Closed-form bounds for a 14-site piece of the square lattice in the Hubbard model

The sites, with one orbital each, lie on a square grid:

 1   2   3   4
 5   6   7   8
 9      10
11  12  13  14

The 17 nearest-neighbour bonds are 1–2–3–4, 5–6–7–8, 11–12–13–14, 1–5, 2–6, 3–7, 4–8, 5–9, 7–10, 9–11 and 10–13. The Hamiltonian is H = −t Σ hᵢⱼ + U Σ nᵢ↑nᵢ↓, where hᵢⱼ = Σσ (c†ᵢσ cⱼσ + h.c.) hops along a bond. Here t = 1 and U = 6, so energies are in units of t.

We bracket E₀, the lowest energy of this finite lattice model with 14 electrons, from the bond graph and its spectrum. Working figures are rounded, while bounds come from interval arithmetic.

Bounds are rounded outwards (lower ones down, upper ones up), and working figures to the nearest. Gaps and percentages come from the printed bounds.

The graph is bipartite, with the eight sites 1, 3, 6, 8, 9, 10, 12 and 14 on one sublattice and six on the other, so by Lieb's theorem the ground state has spin 1. Its adjacency matrix A has two zero eigenvalues, and the others are ±x, where y = x² solves y⁶ − 17y⁵ + 102y⁴ − 271y³ + 319y² − 150y + 20 = 0. So x = 2.7462, 1.9021, 1.8838, 1.1756, 0.8332 and 0.4640. Dropping the repulsion gives E₀ ≥ −2Σx ≥ −18.010.

Langer and Mattis's bound splits H − 21 by spin, into two copies of Tσ + 1.5Σsᵢ(nᵢσ − ½), where Tσ is one spin's hopping and sᵢ = 2nᵢ,−σ − 1 = ±1 is conserved. With s the diagonal matrix of those signs, each is at least −½tr√(A² + 2.25 − 1.5(As + sA)). Changing sign on one sublattice reverses only the last term, so by concavity it can be dropped:
E₀ ≥ 21 − tr√(A² + 2.25) ≈ 21 − 2(3.1292 + 2.4224 + 2.4080 + 1.9058 + 1.7159 + 1.5701) − 2×1.5 = −8.3028, and the certified bound is E₀ ≥ −8.303.

Counting closed walks avoids the eigenvalues. From tr A² = 34, Jensen's inequality gives E₀ ≥ 21 − 14√(17/7 + 2.25) ≥ −9.283. The graph has 17 bonds, 28 two-bond paths, 45 three-bond paths, nine three-armed stars, three 4-cycles, 11 tailed 4-cycles and two 6-cycles, so tr A⁴ = 2×17 + 4×28 + 8×3 = 170 and tr A⁶ = 2×17 + 12×28 + 6×45 + 12×9 + 48×3 + 12×11 + 12×2 = 1048. The Gauss rule with these moments of y = x² has nodes at the roots of 34y² − 247y + 187, 0.8585 and 6.4062, with weights 10.0379 and 3.9621. It can only overestimate √(y + 2.25), whose fourth derivative is negative, so E₀ ≥ −8.355, which recovers 95% of the 0.980 that Jensen lost.

For upper bounds, let the two spins fill the negative levels of −A with opposite staggered potentials ±Δ. At Δ = 2.6, with ω = √(x² + Δ²), each eigenvalue ±x contributes −x²/ω to the hopping energy and Δ/ω to the total staggered moment.

x | eigenvalues | ω | x²/ω | Δ/ω
2.7462 | 2 | 3.7817 | 1.9942 | 0.6875
1.9021 | 2 | 3.2215 | 1.1231 | 0.8071
1.8838 | 2 | 3.2107 | 1.1053 | 0.8098
1.1756 | 2 | 2.8534 | 0.4843 | 0.9112
0.8332 | 2 | 2.7302 | 0.2543 | 0.9523
0.4640 | 2 | 2.6411 | 0.0815 | 0.9844
0.0000 | 2 | 2.6000 | 0.0000 | 1.0000

The hopping energy is −10.0854, and the moment per site is m = 0.87890. Each site's double occupancy is (1 − mᵢ²)/4, and uneven moments only lower the total, so this spin-density wave's repulsion is at most 21(1 − m²) ≈ 4.7782, and E₀ ≤ −5.307. A self-consistent unrestricted determinant reaches −5.327, with |n↑ − n↓| = 0.95 (14), 0.90 (1, 4, 8, 10), 0.89 (9, 11, 12), 0.86 (2, 3, 6), 0.85 (5), 0.84 (13) and 0.81 (7) on the sites in brackets.

A product of singlets puts the two-electron ground state on 2–6, 4–8, 5–9, 7–10, 11–12 and 13–14 (3 − √13 = −0.6056 each), and leaves one electron on each of sites 1 and 3. The other 11 bonds average to zero, so E₀ ≤ −3.633.

With the unrestricted determinant, −8.303 ≤ E₀ ≤ −5.327, a gap of 56% of that state's binding energy from separate sites. The ground state is also a trial state at any other U′, with energy E₀ + (U′ − 6)D, where D = Σ⟨nᵢ↑nᵢ↓⟩. Langer and Mattis's bound is −14.251 at U′ = 1.5 and −3.248 at U′ = 20, so (−3.248 + 5.327)/14 ≤ D ≤ (−5.327 + 14.251)/4.5. The mean double occupancy D/14 therefore lies between 0.010 and 0.142.